BH₄⁸⁺ as an even chain of five: a two-sided bound from Temple's inequality, with the next level bounded by Sturmians

An electron moves around these fixed nuclei, with positions (x, y, z) in bohr:
  1: charge 5 at (0, 0, −0.039)
  2: charge 1 at (0, 0, 0.461)
  3: charge 1 at (0, 0, 0.961)
  4: charge 1 at (0, 0, 1.461)
  5: charge 1 at (0, 0, 1.961)
E is the ground-state energy. In atomic units, without the constant repulsion between the nuclei, H = −∇²/2 + V, where V is the sum over the nuclei of −(charge)/(distance from the nucleus). Write Δ for ∇².
A variational calculation with many Gaussians gives E ≈ −16.725 (computed). It guides the search, but the proof does not rely on it. The task is to bound E from both sides, without a basis set. Proved bounds are rounded outwards at each step, and the window comes from the printed bounds.

Let E₁ be the next level among states that are even in x and y, as the lowest one is. On these states (H − E)(H − E₁) ≥ 0, as no level lies between. For a trial state with mean ⟨H⟩ < E₁ and variance σ² = ⟨H²⟩ − ⟨H⟩², that gives
  ⟨H⟩ − σ²/(E₁ − ⟨H⟩) ≤ E ≤ ⟨H⟩ (Temple's inequality).
E₁ may be replaced by a proved lower bound that is still above ⟨H⟩, but not by a variational estimate, which is too high. So first bound E₁ from below.

Let T = (k² − ∇²)/2. By the Birman–Schwinger principle, H has as many levels below −k²/2 as −kT⁻¹V has eigenvalues above k. For one nucleus of charge Z, that operator's eigenvalues are Z/n, and its eigenfunctions are the Sturmians of shell n, which are hydrogen-like orbitals that all have the exponent k. Keep the shells n ≤ N on each nucleus, and raise its other eigenvalues to Z/(N + 1). In the inner product ⟨f|T|g⟩, that gives
  −kT⁻¹V ≤ C + F,
where the number C is the sum of Z/(N + 1) over the nuclei, and F is the sum of Z(1/n − 1/(N + 1)) times the projection on each shell that is kept. F has finite rank, so its eigenvalues are those of a small matrix of the Sturmians' overlaps. These are polynomials times exponentials, such as (1 + kR) exp(−kR) for two 1s Sturmians a distance R apart. If C plus F's second largest eigenvalue on these states is at most k, then E₁ ≥ −k²/2. Here are the smallest such k, rounded up, as shells are added:
  N | size of the matrix | C | k | F's two largest eigenvalues | −k²/2, rounded down
  1 | 5 | 4.500 | 5.23 | 2.544, 0.720 | −13.7
  2 | 15 | 3.000 | 4.44 | 3.523, 1.435 | −9.9
  3 | 35 | 2.250 | 4.28 | 4.066, 2.023 | −9.2
At k = 4.28, the condition was verified in interval arithmetic, which proves E₁ ≥ −9.2.

Terms that are alike share a coefficient, and are written as sums:
  Σ is over all the nuclei
  Σ_A is over nucleus 1
  Σ_B is over nucleus 2
  Σ_C is over nucleus 3
  Σ_D is over nucleus 4
  Σ_F is over nucleus 5
  Σ_K is over the pair (1, 2), 0.50 apart
  Σ_L is over the pair (2, 3), 0.50 apart
  Σ_M is over the pair (3, 4), 0.50 apart
  Σ_N is over the pair (4, 5), 0.50 apart
Inside a sum, a is the electron's distance from the first nucleus and b from the second. So |∇a| = 1 and Δa = 2/a, and c = ∇a·∇b is the cosine of the angle between the directions to the two nuclei. Also r² = x² + y² + z².

Now take ψ = P, with P a combination of Slater-like functions, so that Hψ = VP − ΔP/2. The variance is the mean square of Hψ/ψ − ⟨H⟩, the deviation of the local energy. The tables of regions show where that is large, but do not steer the search. Each round scans a fixed list of functions, with exponents and constants sized from the variational calculation, skipping any that are nearly combinations of those in use. Of the candidates that do not raise ⟨H⟩ too far, it keeps the one that gives the least σ². The others shown are sampled afterwards, favouring a low σ² or ⟨H⟩ but leaving out near-ties with the one kept. These rounds are only computed, and the last state is then treated rigorously.

Using the computed E, draw an exponent at random near 0.9√(−2E), and round it. Start with equal orbitals on all the nuclei, P = Σ(exp(−5.4a)).
Then ⟨H⟩ ≈ −7.70 and σ² ≈ 280. As ⟨H⟩ is above −9.2, this gives no lower bound yet.

Round 1. The variance comes from these regions:
  region | probability | share of σ² | mean deviation there
  within 0.2 of nucleus 1 | 6% | 3% | −12
  within 0.2 of nucleus 2 | 7% | 18% | 11
  within 0.2 of nucleus 3 | 7% | 21% | 14
  within 0.2 of nucleus 4 | 7% | 22% | 16
  within 0.2 of nucleus 5 | 6% | 25% | 22
  in between | 59% | 9% | −5
  over 0.5 from every nucleus | 8% | 2% | −8
Some of the candidates have these Laplacians:
  f = Σ_K(exp(−5.4a)/(1 + b)), Δf = Σ_K((−10.8/(a(1 + b)) + 29.16/(1 + b) − 2/(b(1 + b)²) + 10.8c/(1 + b)² + 2/(1 + b)³) exp(−5.4a)).
  f = Σ_A(a³ exp(−5.4a)), Δf = Σ_A((12a − 43.2a² + 29.16a³) exp(−5.4a)).
  f = Σ_B(a² exp(−15a)), Δf = Σ_B((6 − 90a + 225a²) exp(−15a)).
  f = Σ_M((a² − b²) exp(−10a)), Δf = Σ_M((−60a + 20b²/a + 100a² − 100b² + 40bc) exp(−10a)).
With the coefficients that minimize σ² for each of the 90 candidates, the results include:
  function | its coefficient | ⟨H⟩ | σ²
  Σ_K(exp(−5.4a)/(1 + b)) | 200 | −16.52 | 8.77
  Σ_A(a³ exp(−5.4a)) | −2400 | −8.04 | 24.0
  Σ_B(a² exp(−15a)) | 110 | −7.85 | 230
  Σ_M((a² − b²) exp(−10a)) | 1.9 | −7.98 | 243
Keep Σ_K(exp(−5.4a)/(1 + b)). Rounded, P = Σ(exp(−5.4a)) + 200 Σ_K(exp(−5.4a)/(1 + b)).
Then ⟨H⟩ ≈ −16.5 and σ² ≈ 8.8. Temple's correction is about 8.8/7.3 ≈ 1.2.

Round 2. The variance comes from these regions:
  region | probability | share of σ² | mean deviation there
  within 0.2 of nucleus 1 | 38% | 71% | 2.0
  within 0.2 of nucleus 2 | 2% | 1% | −0.1
  within 0.2 of nucleus 5 | under 0.5% | 1% | 31
  over 0.5 from every nucleus | 5% | 4% | −2.6
  elsewhere | 55% | 23% | −1.2
Some of the candidates have these Laplacians:
  f = Σ_A(exp(−10a)), Δf = Σ_A((100 − 20/a) exp(−10a)).
  f = Σ_C(a² exp(−15a)), Δf = Σ_C((6 − 90a + 225a²) exp(−15a)).
  f = Σ_K((a + b)² exp(−2.7a − 2.7b)), Δf = Σ_K((4(a + b)/a − 5.4(a + b)²/a + 4(a + b)/b − 5.4(a + b)²/b + 4(1 + c) − 21.6(1 + c)(a + b) + 14.58(1 + c)(a + b)²) exp(−2.7a − 2.7b)).
  f = Σ_A(a² exp(−5.4a)), Δf = Σ_A((6 − 32.4a + 29.16a²) exp(−5.4a)).
  f = Σ_K(ab exp(−2.7a − 2.7b)), Δf = Σ_K((2a/b + 2b/a − 5.4a(2 + c) − 5.4b(2 + c) + 2c + 14.58ab(1 + c)) exp(−2.7a − 2.7b)).
  f = Σ_M(ab exp(−7.5a − 7.5b)), Δf = Σ_M((2a/b + 2b/a − 15a(2 + c) − 15b(2 + c) + 2c + 112.5ab(1 + c)) exp(−7.5a − 7.5b)).
With the coefficients that minimize σ² for each of the 89 candidates, the results include:
  function | its coefficient | ⟨H⟩ | σ²
  Σ_A(exp(−10a)) | −20 | −16.57 | 4.32
  Σ_C(a² exp(−15a)) | no gain (meaning under about 1%)
  Σ_K((a + b)² exp(−2.7a − 2.7b)) | 60 | −16.61 | 2.81
  Σ_A(a² exp(−5.4a)) | 200 | −16.64 | 4.57
  Σ_K(ab exp(−2.7a − 2.7b)) | 110 | −16.63 | 3.66
  Σ_M(ab exp(−7.5a − 7.5b)) | no gain
Keep Σ_K((a + b)² exp(−2.7a − 2.7b)). Rounded, P = Σ(exp(−5.4a)) + 200 Σ_K(exp(−5.4a)/(1 + b)) + 60 Σ_K((a + b)² exp(−2.7a − 2.7b)).
Then ⟨H⟩ ≈ −16.61 and σ² ≈ 2.8. Temple's correction is about 2.8/7.4 ≈ 0.38.

Round 3. The variance comes from these regions:
  region | probability | share of σ² | mean deviation there
  within 0.2 of nucleus 1 | 30% | 46% | 0.1
  within 0.2 of nucleus 2 | 2% | 4% | −1.5
  within 0.2 of nucleus 4 | under 0.5% | 1% | 11
  within 0.2 of nucleus 5 | under 0.5% | 1% | 27
  over 0.5 from every nucleus | 12% | 27% | 2.1
  elsewhere | 56% | 21% | −0.5
Some of the candidates have these Laplacians:
  f = Σ_A(a² exp(−10a)), Δf = Σ_A((6 − 60a + 100a²) exp(−10a)).
  f = Σ_N(exp(−5.4b)/(0.3 + a)), Δf = Σ_N((−10.8/(b(0.3 + a)) + 29.16/(0.3 + a) − 2/(a(0.3 + a)²) + 10.8c/(0.3 + a)² + 2/(0.3 + a)³) exp(−5.4b)).
  f = Σ_D(a exp(−15a)), Δf = Σ_D((2/a − 60 + 225a) exp(−15a)).
With the coefficients that minimize σ² for each of the 88 candidates, the results include:
  function | its coefficient | ⟨H⟩ | σ²
  Σ_A(exp(−10a)) | −11 | −16.67 | 1.81
  Σ_A(a² exp(−10a)) | 490 | −16.68 | 1.76
  Σ_N(exp(−5.4b)/(0.3 + a)) | −0.80 | −16.61 | 2.75
  Σ_D(a exp(−15a)) | no gain
  Σ_A(a³ exp(−5.4a)) | −210 | −16.65 | 1.72
Keep Σ_A(a³ exp(−5.4a)). Rounded, P = Σ(exp(−5.4a)) + 200 Σ_K(exp(−5.4a)/(1 + b)) + 90 Σ_K((a + b)² exp(−2.7a − 2.7b)) − 200 Σ_A(a³ exp(−5.4a)).
Then ⟨H⟩ ≈ −16.64 and σ² ≈ 1.7. Temple's correction is about 1.7/7.4 ≈ 0.23.

Round 4. The variance comes from these regions:
  region | probability | share of σ² | mean deviation there
  within 0.2 of nucleus 1 | 31% | 37% | −0.1
  within 0.2 of nucleus 2 | 2% | 11% | −2.0
  within 0.2 of nucleus 4 | under 0.5% | 1% | 11
  within 0.2 of nucleus 5 | under 0.5% | 2% | 27
  over 0.5 from every nucleus | 10% | 27% | 1.1
  elsewhere | 57% | 22% | −0.1
Some of the candidates have these Laplacians:
  f = Σ_K(exp(−1.08a − 4.32b)), Δf = Σ_K((−2.16/a − 8.64/b + 1.1664(17 + 8c)) exp(−1.08a − 4.32b)).
  f = z exp(−10√(0.05 + r²)), Δf = (100r²z/(0.05 + r²) + 10r²z/((0.05 + r²)√(0.05 + r²)) − 50z/√(0.05 + r²)) exp(−10√(0.05 + r²)).
  f = Σ_L(a exp(−5.4b)), Δf = Σ_L((2/a − 10.8a/b + 29.16a − 10.8c) exp(−5.4b)).
  f = Σ_F(exp(−15a)), Δf = Σ_F((225 − 30/a) exp(−15a)).
  f = Σ_K(exp(−5.4a)/(0.3 + b)), Δf = Σ_K((−10.8/(a(0.3 + b)) + 29.16/(0.3 + b) − 2/(b(0.3 + b)²) + 10.8c/(0.3 + b)² + 2/(0.3 + b)³) exp(−5.4a)).
  f = Σ_N((a² − b²) exp(−10a)), Δf = Σ_N((−60a + 20b²/a + 100a² − 100b² + 40bc) exp(−10a)).
With the coefficients that minimize σ² for each of the 87 candidates, the results include:
  function | its coefficient | ⟨H⟩ | σ²
  Σ_K(exp(−1.08a − 4.32b)) | 22 | −16.643 | 1.44
  Σ_A(a² exp(−10a)) | 290 | −16.680 | 1.46
  z exp(−10√(0.05 + r²)) | −240 | −16.669 | 1.34
  Σ_L(a exp(−5.4b)) | no gain
  Σ_F(exp(−15a)) | −0.45 | −16.647 | 1.70
  Σ_K(exp(−5.4a)/(0.3 + b)) | no gain
  Σ_N((a² − b²) exp(−10a)) | 2.0 | −16.647 | 1.70
Keep z exp(−10√(0.05 + r²)). Rounded, P = Σ(exp(−5.4a)) + 230 Σ_K(exp(−5.4a)/(1 + b)) + 90 Σ_K((a + b)² exp(−2.7a − 2.7b)) − 200 Σ_A(a³ exp(−5.4a)) − 200z exp(−10√(0.05 + r²)).
Then ⟨H⟩ ≈ −16.67 and σ² ≈ 1.4. Temple's correction is about 1.4/7.5 ≈ 0.19.
In one more round, the best candidate needs very large coefficients, so stop here.

For the last state kept, integration with interval arithmetic on boxes, with separate bounds at the nuclei and far away, gives −16.678 ≤ ⟨H⟩ ≤ −16.665 and σ² ≤ 1.38. Temple's correction is at most 1.38/7.46 ≤ 0.185, which proves −16.863 ≤ E ≤ −16.665, a window of 0.20.